Bounds on the charge gap of an eight-site piece of the triangular lattice in the Hubbard model

The sites, with one orbital each, lie on a triangular grid:

 1   2   3
   4   5   6
         7   8

The 13 nearest-neighbour bonds are 1–2–3, 4–5–6–7–8, 1–4, 2–4, 2–5, 3–5, 3–6, 5–7 and 6–8. The Hamiltonian is H = −t Σ hᵢⱼ + U Σ nᵢ↑nᵢ↓, where hᵢⱼ = Σσ (c†ᵢσ cⱼσ + h.c.) hops along a bond. Here t = 1 and U = 2, so energies are in units of t.

E(N) is the lowest energy of this finite lattice model with N electrons and any spin. We bound Δ = E(9) + E(7) − 2E(8).

Bounds are rounded outwards (lower ones down, upper ones up). Differences and percentages come from the printed numbers.

The one-electron levels are −3.5201, −2, −0.5575, 0.2841, 1 (twice), 1.7936 and 2, so eight free electrons close a shell below a gap of 0.7159.

energy | N = 7 | N = 8 | N = 9 | second difference
free electrons | −11.8711 | −11.5870 | −10.5870 | 0.7159
least interaction energy | 0 | 0 | 2 | 2
best determinant found (upper bounds) | −8.843 | −7.508 | −5.699 | 0.474
Lanczos vector (upper bounds) | −9.225 | −7.986 | −6.142 | 0.605

The Lanczos vectors have spins 1/2, 0 and 1/2. To prove Δ > 0, lower bounds on E(7) and E(9) must add up to more than 2×(−7.986) = −15.972. For each N we minimize ⟨H⟩ over moments for which ⟨A†B⟩ is a positive semidefinite matrix and ⟨A†(Σnᵢ − N)⟩ = 0, averaging over the symmetry (1↔8, 2↔6, 4↔7), and verify the dual solution in interval arithmetic. For N = 7 and 9 every multiplet has a member with total Sᶻ = ½, so that is fixed too. Rung 0 draws A and B from 1, cᵢσ, nᵢ, nᵢ↑nᵢ↓, cᵢ↑cᵢ↓ and the spins Sᵢ, and each later rung adds a family, all together with adjoints, spin-rotated images and i ↔ j.

rung | added | most moments | seconds | E(7) ≥ | E(8) ≥ | E(9) ≥ | Δ ≥ | Δ ≤
0 | – | 214 | 0.1 | −11.851 | −11.321 | −8.588 | −4.467 | 7.275
1 | nᵢ↓cᵢ↑ on the 8 sites | 304 | 0.2 | −9.688 | −8.643 | −6.757 | −0.473 | 1.919
2 | Sᶻᵢcⱼ↑ + S⁻ᵢcⱼ↓ on the 13 bonds | 922 | 1.7 | −9.413 | −8.181 | −6.385 | 0.174 | 0.995
3 | Sᶻᵢcₖ↑ + S⁻ᵢcₖ↓ on the 10 pairs i, k two bonds apart | 1756 | 7.2 | −9.342 | −8.104 | −6.305 | 0.325 | 0.841
4 | nᵢcⱼ↑ on the 13 bonds | 2922 | 29 | −9.322 | −8.089 | −6.275 | 0.375 | 0.811
5 | c†ⱼ↓cᵢ↑cᵢ↓ on the 13 bonds | 4437 | 62 | −9.284 | −8.053 | −6.238 | 0.450 | 0.739

Rung 2 is the first to prove Δ > 0. By the last, eight electrons are favoured over both 7 and 9 for every chemical potential between −7.986 + 9.284 = 1.298 and −6.238 + 7.986 = 1.748. The last brackets on the three energies are 0.059, 0.067 and 0.096 wide, which makes that on Δ 0.289 wide, or 48% of the trial states' |Δ|.

Rung 4 gives these bounds when it is told less about the sector.

rung 4 with | E(7) ≥ | E(8) ≥ | E(9) ≥ | Δ ≥ | Δ ≤
no condition on Sᶻ | −9.353 | −8.089 | −6.306 | 0.313 | 0.811
only ⟨Σnᵢ⟩ = N | −9.353 | −8.090 | −6.306 | 0.313 | 0.813

These are some of the last rung's uncertified moments, with the symmetry-averaged trial states' in brackets.

moment | N = 7 | N = 8 | N = 9
⟨n₁⟩ | 0.929 (0.926) | 1.069 (1.071) | 1.150 (1.117)
⟨n₂⟩ | 0.770 (0.764) | 0.869 (0.855) | 1.061 (1.058)
⟨n₃⟩ | 1.027 (1.041) | 1.119 (1.129) | 1.193 (1.208)
⟨n₄⟩ | 0.853 (0.853) | 0.977 (0.976) | 1.139 (1.159)
⟨n₅⟩ | 0.867 (0.873) | 1.050 (1.066) | 1.108 (1.124)
Σ⟨nᵢ↑nᵢ↓⟩ | 1.053 (1.115) | 1.465 (1.543) | 1.904 (1.977)

Around other electron numbers, rung 3 gives:

N | E(N) ≥ | E(N) ≤ | Δ ≥ | trial Δ | Δ ≤
4 | −10.183 | −10.169 | – | – | –
5 | −10.423 | −10.391 | 0.281 | 0.344 | 0.408
6 | −10.318 | −10.269 | 0.773 | 0.922 | 1.020
7 | −9.342 | −9.225 | 0.028 | 0.195 | 0.429
8 | −8.104 | −7.986 | 0.325 | 0.605 | 0.841
9 | −6.305 | −6.142 | 0.016 | 0.300 | 0.626
10 | −4.164 | −3.998 | 0.090 | 0.360 | 0.692
11 | −1.601 | −1.494 | 0.024 | 0.232 | 0.446
12 | 1.200 | 1.242 | – | – | –